Testing 16 moments of four fermion modes

The c are fermion operators, and n = c†c. Does any state have these means?
  (a) ⟨n₁⟩ = 0.8, ⟨n₂⟩ = 0.15, ⟨n₃⟩ = 0.95, ⟨n₄⟩ = 0.2, ⟨n₁n₂⟩ = 0.05, ⟨n₁n₃⟩ = 0.8, ⟨n₁n₄⟩ = 0.05, ⟨n₂n₄⟩ = 0.05, ⟨n₃n₄⟩ = 0.1, ⟨c†₁c₃⟩ = −0.05, ⟨c†₁c₄⟩ = −0.45, ⟨c†₃c₄⟩ = 0.45, ⟨n₁c†₃c₄⟩ = 0, ⟨n₃c†₁c₄⟩ = −0.5, ⟨n₃c†₂c₄⟩ = 0.3, ⟨c†₁c†₄c₃c₂⟩ = 0.05
  (b) ⟨n₁⟩ = 0.4, ⟨n₂⟩ = 0.8, ⟨n₃⟩ = 0.8, ⟨n₄⟩ = 0.1, ⟨n₁n₂⟩ = 0.4, ⟨n₁n₃⟩ = 0.2, ⟨n₁n₄⟩ = 0, ⟨n₂n₄⟩ = 0, ⟨n₃n₄⟩ = 0.1, ⟨c†₁c₃⟩ = −0.2, ⟨c†₁c₄⟩ = 0.2, ⟨c†₃c₄⟩ = −0.3, ⟨n₁c†₃c₄⟩ = 0.1, ⟨n₃c†₁c₄⟩ = 0.2, ⟨n₃c†₂c₄⟩ = 0, ⟨c†₁c†₄c₃c₂⟩ = −0.2
  (c) ⟨n₁⟩ = 0.15, ⟨n₂⟩ = 0.85, ⟨n₃⟩ = 0.1, ⟨n₄⟩ = 0.9, ⟨n₁n₂⟩ = 0.05, ⟨n₁n₃⟩ = 0.05, ⟨n₁n₄⟩ = 0.05, ⟨n₂n₄⟩ = 0.8, ⟨n₃n₄⟩ = 0.05, ⟨c†₁c₃⟩ = 0.05, ⟨c†₁c₄⟩ = −0.25, ⟨c†₃c₄⟩ = 0.05, ⟨n₁c†₃c₄⟩ = 0.05, ⟨n₃c†₁c₄⟩ = −0.05, ⟨n₃c†₂c₄⟩ = 0, ⟨c†₁c†₄c₃c₂⟩ = 0
  (d) ⟨n₁⟩ = 0.5, ⟨n₂⟩ = 0.5, ⟨n₃⟩ = 0.05, ⟨n₄⟩ = 0.65, ⟨n₁n₂⟩ = 0.25, ⟨n₁n₃⟩ = 0, ⟨n₁n₄⟩ = 0.35, ⟨n₂n₄⟩ = 0.15, ⟨n₃n₄⟩ = 0.05, ⟨c†₁c₃⟩ = −0.15, ⟨c†₁c₄⟩ = 0.35, ⟨c†₃c₄⟩ = −0.1, ⟨n₁c†₃c₄⟩ = 0, ⟨n₃c†₁c₄⟩ = 0.3, ⟨n₃c†₂c₄⟩ = 0.1, ⟨c†₁c†₄c₃c₂⟩ = 0

(a) For A = x₁·n₁c₃ + x₂·c†₂c₄c₁ + x₃·n₃c₁ + x₄·c†₄c₃c₁ with real x, every state has ⟨A†A + AA†⟩ = xᵀMx ≥ 0 (the T2 condition). Here Mᵢⱼ is the real part of ⟨Oᵢ†Oⱼ + OⱼOᵢ†⟩, for the operators O in A. The given means are real, so the adjoint of each operator has the same mean:
  M₁₁ = ⟨n₁⟩; M₁₂ = ⟨c†₁c†₄c₃c₂⟩; M₁₃ = −⟨c†₁c₃⟩; M₁₄ = −⟨c†₁c₄⟩ + ⟨n₃c†₁c₄⟩
  M₂₂ = ⟨n₂⟩ − ⟨n₁n₂⟩ + ⟨n₁n₄⟩ − ⟨n₂n₄⟩; M₂₃ = ⟨n₃c†₂c₄⟩; M₂₄ = 0
  M₃₃ = ⟨n₃⟩; M₃₄ = ⟨c†₃c₄⟩ − ⟨n₁c†₃c₄⟩
  M₄₄ = ⟨n₄⟩ + ⟨n₁n₃⟩ − ⟨n₁n₄⟩ − ⟨n₃n₄⟩
With the given numbers, M = [[0.8, 0.05, 0.05, −0.05], [0.05, 0.1, 0.3, 0], [0.05, 0.3, 0.95, 0.45], [−0.05, 0, 0.45, 0.85]]. No principal 2 × 2 minor is negative. Completing squares,
  20xᵀMx = (1/2)(x₁ + 2x₂ + 6x₃)² + (−2x₁ + x₃ + 9x₄)² + (1/46)(23x₁ + 34x₄)² − (2050/23)x₄².

The squared forms are independent, so a negative coefficient makes xᵀMx negative for some x, and no state has these means. For example, A = −2n₃c₁ + 4c†₂c₄c₁ + c†₄c₃c₁ demands 16⟨n₂⟩ + 4⟨n₃⟩ + ⟨n₄⟩ − 4⟨c†₃c₄⟩ − 16⟨n₁n₂⟩ + ⟨n₁n₃⟩ + 15⟨n₁n₄⟩ − 16⟨n₂n₄⟩ − ⟨n₃n₄⟩ + 4⟨n₁c†₃c₄⟩ − 16⟨n₃c†₂c₄⟩ ≥ 0, but 16·0.15 + 4·0.95 + 0.2 − 4·0.45 − 16·0.05 + 0.8 + 15·0.05 − 16·0.05 − 0.1 − 16·0.3 = −0.35.

(b) With the given numbers, M = [[0.4, −0.2, 0.2, 0], [−0.2, 0.4, 0, 0], [0.2, 0, 0.8, −0.4], [0, 0, −0.4, 0.2]]. Completing squares,
  5xᵀMx = (−2x₃ + x₄)² + (1/2)(−x₁ + 2x₂)² + (1/6)(3x₁ + 2x₃)² − (2/3)x₃².

No state has these means: A = n₁c₃ − 2n₃c₁ − 3c†₄c₃c₁ demands ⟨n₁⟩ + 4⟨n₃⟩ + 9⟨n₄⟩ + 4⟨c†₁c₃⟩ + 6⟨c†₁c₄⟩ + 12⟨c†₃c₄⟩ + 9⟨n₁n₃⟩ − 9⟨n₁n₄⟩ − 9⟨n₃n₄⟩ − 12⟨n₁c†₃c₄⟩ − 6⟨n₃c†₁c₄⟩ ≥ 0, but 0.4 + 4·0.8 + 9·0.1 + 4·(−0.2) + 6·0.2 + 12·(−0.3) + 9·0.2 − 9·0.1 − 12·0.1 − 6·0.2 = −0.2.

(c) With the given numbers, M = [[0.15, 0, −0.05, 0.2], [0, 0.05, 0, 0], [−0.05, 0, 0.1, 0], [0.2, 0, 0, 0.85]]. Completing squares,
  20xᵀMx = x₂² + (1/2)(−x₁ + 2x₃)² + (1/10)(5x₁ + 8x₄)² + (53/5)x₄².

No square has a negative coefficient, which proves nothing by itself. But the means are those of |1100⟩ + |1010⟩ + |1001⟩ + 4|0101⟩ + |0011⟩ (created in the order of the modes), of squared norm 20.

(d) With the given numbers, M = [[0.5, 0, 0.15, −0.05], [0, 0.45, 0.1, 0], [0.15, 0.1, 0.05, −0.1], [−0.05, 0, −0.1, 0.25]]. Completing squares,
  20xᵀMx = (1/9)(9x₂ + 2x₃)² + (1/45)(27x₁ + 5x₃ − 18x₄)² − (1/55)(−49x₁ + 11x₄)² + (412/11)x₁².

No state has these means: A = n₁c₃ − 3n₃c₁ + c†₂c₄c₁ − c†₄c₃c₁ demands ⟨n₁⟩ + ⟨n₂⟩ + 9⟨n₃⟩ + ⟨n₄⟩ + 6⟨c†₁c₃⟩ + 2⟨c†₁c₄⟩ + 6⟨c†₃c₄⟩ − ⟨n₁n₂⟩ + ⟨n₁n₃⟩ − ⟨n₂n₄⟩ − ⟨n₃n₄⟩ − 6⟨n₁c†₃c₄⟩ − 2⟨n₃c†₁c₄⟩ − 6⟨n₃c†₂c₄⟩ + 2⟨c†₁c†₄c₃c₂⟩ ≥ 0, but 0.5 + 0.5 + 9·0.05 + 0.65 + 6·(−0.15) + 2·0.35 + 6·(−0.1) − 0.25 − 0.15 − 0.05 − 2·0.3 − 6·0.1 = −0.35.